Pairing of 14 active neutrons in the orbits above ⁵⁶Ni: quasi-spin bounds

Above a frozen core, the model keeps five levels (p3/2, f5/2, p1/2, g9/2, d5/2) at ε = 0, 0.8, 1.1, 3.5, 6 MeV, with room for Ω = 2, 3, 1, 5, 3 time-reversed pairs. All 14 neutrons are paired (seniority 0). With p_j pairs in level j, and S₊ = Σ S_j₊ creating a pair in any state,
H = 1.6 p₂ + 2.2 p₃ + 7 p₄ + 12 p₅ − G S₊S₋, G = 0.6 MeV.
Bound the lowest energy E in this sector.

Bounds are rounded outwards (lower ones down, upper ones up), and the terms that go into them to the safe side. Gaps come from the printed numbers, unless stated otherwise.

The levels are quasi-spins 1, 3/2, 1/2, 5/2, 3/2, with S_j₊S_j₋ = p_j(Ω_j − p_j + 1). The Fermi sea p = (2, 3, 1, 1, 0) gives E ≤ 14 − 0.6·(2·1 + 3·1 + 1·1 + 1·5) = 7.4. The total quasi-spin is ≤ 7, so its Casimir gives S₊S₋ ≤ 7·8 = 56 and E ≥ 14 − 0.6·56 = −19.6. The state φ that attains 56 fills each level to 1/2, and has energy (1/2)·78 − 33.6 ≤ 5.40.

Cauchy–Schwarz. Here the hole ordering S₊S₋ = S₋S₊ does better. With weights w = 0.13, 0.22, 0.09, 0.34, 0.22 of sum 1, S₋S₊ ≤ Σ S_j₋S_j₊/w_j, so H ≥ Σ f_j(p_j) with convex f_j:
f₁ = −(0.6/0.13)(p + 1)(2 − p), increments 0, 9.23
f₂ = 1.6 p − (0.6/0.22)(p + 1)(3 − p), increments −1.13, 4.33, 9.78
f₃ = 2.2 p − (0.6/0.09)(p + 1)(1 − p), increments 8.87
f₄ = 7 p − (0.6/0.34)(p + 1)(5 − p), increments 1.71, 5.24, 8.76, 12.29, 15.82
f₅ = 12 p − (0.6/0.22)(p + 1)(3 − p), increments 9.27, 14.73, 20.18
The 7 smallest increments end at 8.87 (next: 9.23) and give p = (1, 2, 1, 3, 0), so E ≥ −9.231 − 4.982 + 2.2 + 6.882 − 8.182 ≥ −13.32.

Pair vibrations (RPA). Close the lowest three levels, with six pairs and energy 7. Let b = S_j₋/√Ω_j above and S_j₊/√Ω_j below. Then b†b is at most the number of excitations and [b, b†] ≤ 1, so Bogoliubov's sum of squares for true bosons, if stable, still bounds H from below. Give the bosons the coupling 0.22, and bound the other 0.38 of G by the Casimir. The modes solve
2/z + 3/(z − 1.6) + 1/(z − 2.2) + 5/(7 − z) + 3/(12 − z) = 1/0.22.
At z = 4.972 the left side is at most 0.4023 + 0.8897 + 0.3608 + 2.4655 + 0.4269 < 1/0.22, so this chemical potential is stable, and the roots below that are ≤ 0.313, 2.006 and 3.659. Their shifts from the closed levels give the zero-point energy, and the extra pair counts at the chemical potential, so E ≥ 7 + 4.972 − (0.313 − 0) − (2.006 − 1.6) − (3.659 − 2.2) − 0.38·56 ≥ −11.49.

Two-level pieces. Write H as a sum of four pieces, each with one step of the spectrum and a share of G, so that E is at least the sum of their minima. With q pairs above level k, a piece is tridiagonal in q, for two quasi-spins that Perron–Frobenius makes maximal.
k | piece | quasi-spins | q | lowest ≥
1 | 1.6 q − 0.018 S₊S₋ | 1, 6 | 5 to 7 | 7.226
2 | 0.6 q − 0.042 S₊S₋ | 5/2, 9/2 | 2 to 7 | −0.165
3 | 4.8 q − 0.348 S₊S₋ | 3, 4 | 1 to 7 | −4.638
4 | 5 q − 0.192 S₊S₋ | 11/2, 3/2 | 0 to 3 | −7.572
Piece 1 has diagonal (7.244, 8.808, 10.444) and off-diagonal −0.018·(√84, √84). Shifted by −7.226, its pivots are 0.0180, 0.0700, 2.8 > 0.
Piece 2 has diagonal (0.318, 0.582, 1.014, 1.614, 2.382, 3.318) and off-diagonal −0.042·(√105, √192, 15, √192, √105). Shifted by 0.165, its pivots are 0.483, 0.364, 0.247, 0.174, 0.602, 3.2 > 0.
Piece 4 has diagonal (−6.72, −2.488, 2.512, 8.28) and off-diagonal −0.192·(√105, 12, √105). Shifted by 7.572, its pivots are 0.852, 0.541, 0.270, 1.5 > 0.
Summing all four, E ≥ −5.15.

Barta. No off-diagonal element of H is positive, so E is at least the least local energy Hψ/ψ of any ψ > 0. With the amplitude Π x_j^p_j on each placement of the 7 pairs, Hψ/ψ = Σ 2ε_j p_j − G[7 + (Σ p_j/x_j)(Σ (Ω_j − p_j) x_j)]. For x = 1, 0.97, 0.97, 0.5, 0.34, the five lowest of the 86 fillings p and the highest are
(2, 3, 1, 1, 0): 14 − 0.6·(7 + 8.124·3.02) ≥ −4.93
(0, 0, 0, 4, 3): 64 − 0.6·(7 + 16.824·6.38) ≥ −4.61
(2, 0, 0, 5, 0): 35 − 0.6·(7 + 12·4.9) ≥ −4.48
(0, 0, 0, 5, 2): 59 − 0.6·(7 + 15.883·6.22) ≥ −4.48
(2, 3, 0, 2, 0): 18.8 − 0.6·(7 + 9.093·3.49) ≥ −4.45
(0, 3, 1, 0, 3): 43 − 0.6·(7 + 12.948·4.5) ≥ 3.84
So E ≥ −4.93.

The projected BCS state (S₁₊ + 0.84 S₂₊ + 0.79 S₃₊ + 0.41 S₄₊ + 0.24 S₅₊)⁷|0⟩/7! has a squared norm of about 1.72, the t⁷ coefficient of (1 + t)² (1 + 0.7056 t)³ (1 + 0.6241 t) (1 + 0.1681 t)⁵ (1 + 0.0576 t)³. It has ⟨p⟩ ≈ 1.62, 2.25, 0.724, 1.91, 0.492 and, from unrounded values, Σ 2ε_j⟨p_j⟩ ≤ 24.4825 and ⟨S₊S₋⟩ ≥ 44.6529, so E ≤ 24.4825 − 0.6·44.6529 ≤ −2.309. Barta's least and greatest local energies Hψ/ψ for a converged ψ > 0 (86 components, 20 ms) give −2.337 ≤ E ≤ −2.336, with ⟨p⟩ ≈ 1.63, 2.25, 0.722, 1.93, 0.471. That upper bound is a gain of 9.736 MeV on the sea, of which this projected state misses 0.28%.

The column G = 0.6 gives the gap from each lower bound above to −2.336, as a share of that gain. The other two use their own gains, and retuned, unrounded bounds.
method | G = 0.15 | G = 0.6 | G = 2.4 | time
Casimir | 1718% | 177% | 27% | <1 ms
Cauchy–Schwarz | 463% | 113% | 70% | 40 ms
bosons | 39% | 94% | 17% | 0.2 s
two-level pieces | 173% | 29% | 1.2% | 60 ms
Barta | 198% | 27% | 1.3% | 30 ms